Twelve s and d bosons between the U(5), O(6) and SU(3) limits: the lowest L = 4 level

In the interacting boson model of a nucleus, twelve bosons occupy one s and five d states. With n_d the number of d bosons, d̃_m = (−1)^m d_(−m) and T_k = [d† × d̃] coupled to rank k,
H = 40 n_d − Q·Q, Q = d†s + s†d̃ − 0.8 (√7/2) T₂,
in units of the quadrupole strength. Bound E, the lowest energy with angular momentum L = 4.

After allowing for any numerical error, bounds are rounded outwards (lower ones down, upper ones up), and gaps come from the printed numbers. In the pair matrices, diagonal elements are rounded down, and the others away from zero.

Q = 0.2 Q′ + 0.8 Q″ mixes generators of O(6) and SU(3), so Q·Q = 0.2 Q′·Q′ + 0.8 Q″·Q″ − 0.28 T₂·T₂. In the labels σ of O(6) and τ of O(5), Q′·Q′ = σ(σ + 4) − τ(τ + 3), while Q″·Q″ = C/2 − 3L(L + 1)/8 with the SU(3) Casimir C = λ² + μ² + λμ + 3λ + 3μ, and T₂·T₂ = [4n_d(n_d + 5) − 4τ(τ + 3) + L(L + 1)]/14. So at L = 4, H = f − 0.2 σ(σ + 4) − 0.4 C, with f = 40.4 n_d + 0.08 n_d² + 0.12 τ(τ + 3) + 6.4, and E is at least the sum of the parts' minima. This L allows τ = 2, 3, 4, 5, 6, … with n_d = τ, τ + 2, …, and f is least at n_d = 2, τ = 2. With σ ≤ 12 and C ≤ 24·27 (at λ = 24, μ = 0), E ≥ 88.72 − 38.4 − 259.2 ≥ −208.88. The first two parts both conserve τ, and together are tridiagonal in n_d, since σ(σ + 4) = 12·16 − P†P with P = d̃·d̃ − s². At τ = 2 the diagonal is (68.32, 146.88, 229.28, 315.52, 405.6, 499.52) and the off-diagonal −0.2·(√1620, √2464, √2340, √1440, √340), with no eigenvalue below 67.49. Next, τ = 3 has none below 105.69, τ = 4 none below 144.73 and τ = 5 none below 184.60, nor do the remaining τ. So E ≥ 67.49 − 259.2 ≥ −191.71.

H is also a sum over 66 pairs, once one-body terms are shared among 11 partners. On the pair states (s², d²) of spin 0, (sd, d²) of spin 2 and d² of spin 4, the pair Hamiltonian, rounded so that its lowest eigenvalues can only fall, is [−0.9091, −4.4722; −4.4722, 4.6472], [0.989, 2.9934; 2.9934, 7.3672] and 6.2472, with lowest eigenvalues ≥ −3.3959, −0.1958 and 6.2472. So E ≥ 66·(−3.3959) ≥ −224.13. Fixing ⟨L·L⟩ = 20 gives −120.36. That optimum is no state, since its unrounded moments give ⟨|d†s − s†d̃|²⟩ ≈ −79 and ⟨T₃·T₃⟩ ≈ −6.8.

Squares of one-body operators can't be negative, so they can be subtracted from H first, as can any multiple of L·L − 20, which vanishes in this sector. The best choice, rounded, is O₁†·O₁ + 0.818 (L·L − 20), with O₁ = −0.48 d†s + s†d̃ + 0.3 (√7/2) T₂. The pair matrices become [−0.8707, −2.3256; −2.3256, 13.2933], [−0.6496, 2.7015; 2.7015, 11.4878] and −1.2417, with lowest eigenvalues ≥ −1.2428, −1.2238 and −1.2417. So E ≥ 66·(−1.2428) ≥ −82.03. Unrounded, the bound is −81.72. Reoptimized, it falls to −101.25 without the squares of rank 2, while any other one kind can be left out to these digits.

The lowest L = 4 states of the three symmetry limits, and diagonalization (297 states), give upper bounds. The relaxations' moments are uncertified.
source | bound on E | ⟨n_d⟩ | ⟨n_d²⟩ | ⟨Q·Q⟩
U(5) vibrator | ≤ −14.87 | 2.00 | 4.00 | 94.88
O(6) γ-soft rotor | ≤ 18.82 | 5.46 | 32.85 | 199.65
SU(3) rotor | ≤ 34.78 | 7.80 | 63.54 | 277.10
diagonalization | ≤ −62.13 | 3.54 | 14.65 | 203.77
with squares (30 ms) | ≥ −81.72 | 2.27 | 12.02 | 172.40
pairs and L·L (20 ms) | ≥ −120.36 | 1.97 | 23.64 | 199.14
So −81.72 ≤ E ≤ −62.13, with the lower bound from the unrounded squares, which aren't printed. Relative to the quadrupole energy 203.77, the gaps are 72% for the separate Casimirs, 64% for the tridiagonal bound, 29% for pairs with ⟨L·L⟩ fixed and 9.6% with squares. Those last two fix only the mean of L·L, and mixing 1/30 of the true L = 24 level into the L = 0 one meets that at the energy (1/30)·412.32 + (29/30)·(−94.59) ≈ −77.69, which no positivity condition could exclude.

Two lower bounds and the upper bound, for even L up to 8:
L | tridiagonal | with squares | E ≤
0 | −271.91 | −97.95 | −94.59
2 | −233.53 | −93.11 | −81.80
4 | −191.71 | −81.72 | −62.13
6 | −146.47 | −63.64 | −36.27
8 | −97.83 | −38.83 | −4.86
E(2) − E(0) lies between 1.48 and 16.15, and the ratio [E(4) − E(0)]/[E(2) − E(0)] between 1.00 and 21.94.